Ground-state bootstrap of three planar rotors with chiral coupling

The angles φⱼ have period 2π, and nⱼ = −i ∂/∂φⱼ has no cut-off. H = n₁² + n₂² + 2n₃² + V, with
  V = −6 cos 2φ₁ + sin(φ₁ − φ₂) − 6 cos 2φ₂ + sin(φ₂ − φ₃) − 6 cos 2φ₃.
Bound the ground energy E₀ on both sides.

Bounds are rounded outwards (lower ones down, upper ones up). Gaps and growth factors come from the printed numbers.

The ground state is invariant under (φ₁, φ₂, φ₃) → (−φ₁, −φ₂ + π, −φ₃) and (φ₁, φ₂, φ₃) → (φ₁ + π, φ₂ + π, φ₃ + π). For an angle θ, write i[H, θ] = 2κm with [θ, m] = i, and V′ = i[m, V]. The stationarity of m sin tθ is the recursion 2κt⟨m cos tθ m⟩ = ⟨V′ sin tθ⟩ − ½κt³⟨cos tθ⟩. For instance, at t = 1:
  θ = 2φ₁: κ = 4, m = 0.5n₁, V′ = 6 sin 2φ₁ + 0.5 cos(φ₁ − φ₂)
    ⟨m cos θ m⟩ = (12 − 8⟨cos 2φ₁⟩ + ⟨sin(φ₁ + φ₂)⟩ − 12⟨cos 4φ₁⟩ + ⟨sin(3φ₁ − φ₂)⟩)/32
  θ = φ₁ − φ₂: κ = 2, m = 0.5n₁ − 0.5n₂, V′ = 6 sin 2φ₁ + cos(φ₁ − φ₂) − 6 sin 2φ₂ − 0.5 cos(φ₂ − φ₃)
    ⟨m cos θ m⟩ = (24⟨cos(φ₁ + φ₂)⟩ − ⟨sin(φ₁ − φ₃)⟩ − 4⟨cos(φ₁ − φ₂)⟩ − 12⟨cos(3φ₁ − φ₂)⟩ + 2⟨sin(2φ₁ − 2φ₂)⟩ − ⟨sin(φ₁ − 2φ₂ + φ₃)⟩ − 12⟨cos(φ₁ − 3φ₂)⟩)/16
  θ = 2φ₂: κ = 4, m = 0.5n₂, V′ = −0.5 cos(φ₁ − φ₂) + 6 sin 2φ₂ + 0.5 cos(φ₂ − φ₃)
    ⟨m cos θ m⟩ = (12 − ⟨sin(φ₁ + φ₂)⟩ − 8⟨cos 2φ₂⟩ + ⟨sin(φ₂ + φ₃)⟩ + ⟨sin(φ₁ − 3φ₂)⟩ − 12⟨cos 4φ₂⟩ + ⟨sin(3φ₂ − φ₃)⟩)/32

For a real periodic F, H is the local energy ε = (H exp F)/exp F plus a positive form in the operators ∂ⱼ − ∂ⱼF. Take
  F = 0.75 cos 2φ₁ − 0.16 sin(φ₁ − φ₂) + 0.74 cos 2φ₂ − 0.13 sin(φ₂ − φ₃) + 0.49 cos 2φ₃
  ∂₁F = −1.5 sin 2φ₁ − 0.16 cos(φ₁ − φ₂)
  ∂₂F = 0.16 cos(φ₁ − φ₂) − 1.48 sin 2φ₂ − 0.13 cos(φ₂ − φ₃)
  ∂₃F = 0.13 cos(φ₂ − φ₃) − 0.98 sin 2φ₃
  ε = −3.23155 − 3 cos 2φ₁ − 0.0032 sin(φ₁ + φ₂) + 0.0208 cos(φ₁ − φ₃) + 0.68 sin(φ₁ − φ₂) − 3.04 cos 2φ₂ + 0.0624 sin(φ₂ + φ₃) + 0.61 sin(φ₂ − φ₃) − 2.08 cos 2φ₃ + 1.125 cos 4φ₁ − 0.24 sin(3φ₁ − φ₂) − 0.0256 cos(2φ₁ − 2φ₂) + 0.0208 cos(φ₁ − 2φ₂ + φ₃) − 0.2368 sin(φ₁ − 3φ₂) + 1.0952 cos 4φ₂ − 0.1924 sin(3φ₂ − φ₃) − 0.02535 cos(2φ₂ − 2φ₃) − 0.2548 sin(φ₂ − 3φ₃) + 0.9604 cos 4φ₃
A sum of squares proves ε ≥ −9.3, so E₀ ≥ −9.3.

At level L, an operator O combines products of up to L of V's exponentials, and of up to L − 1 with one nⱼ. Every state has ⟨O†O⟩ ≥ 0, and the ground state is stationary and has ⟨O†[H, O]⟩ ≥ 0 too. The least and greatest ⟨H⟩ that they allow bound E₀, by exactly checked semidefinite duals. The gap is from the lower bound to the best trial energy, relative to the energy gained from V, −E₀ ≈ 7.64.

L | operators | lower, from ⟨O†O⟩ alone | lower | upper | gap | seconds
1 | 14 | −9.12 | −8.64 | none | 0.13 | 0.08
2 | 86 | −7.82 | −7.666 | −5.09 | 0.0031 | 28

Trial states give E₀ ≤ −7.581 (a product state) and E₀ ≤ −7.642 (all |nⱼ| ≤ 9). With constraints left out at level 2:

restriction | lower | distance from the best trial energy grows by
only multiples of one term's angle | −7.707 | ×2.7
no product of two exponentials | −7.89 | ×10
no new operator uses 2φ₃ | −7.89 | ×10

The constraints bound other means too. The last two columns are uncertified.

mean of | certified at level 2, with ⟨H⟩ ≤ the trial energy | an optimum of ⟨O†O⟩ ≥ 0 at level 1 | product state
sin(φ₁ − φ₂) | [−0.145, −0.068] | −0.15 | −0.081
sin(φ₂ − φ₃) | [−0.161, −0.070] | −0.15 | −0.066
cos 2φ₁ | [0.675, 0.714] | 0.71 | 0.70
cos 2φ₂ | [0.663, 0.709] | 0.70 | 0.70

Second-order perturbation theory gives −11.67, which is provably too low. The harmonic approximation min V + ½Σω, with min V ≈ −18.125 and ω ≈ 6.91, 6.95, 9.81, gives −6.29, which is provably too high.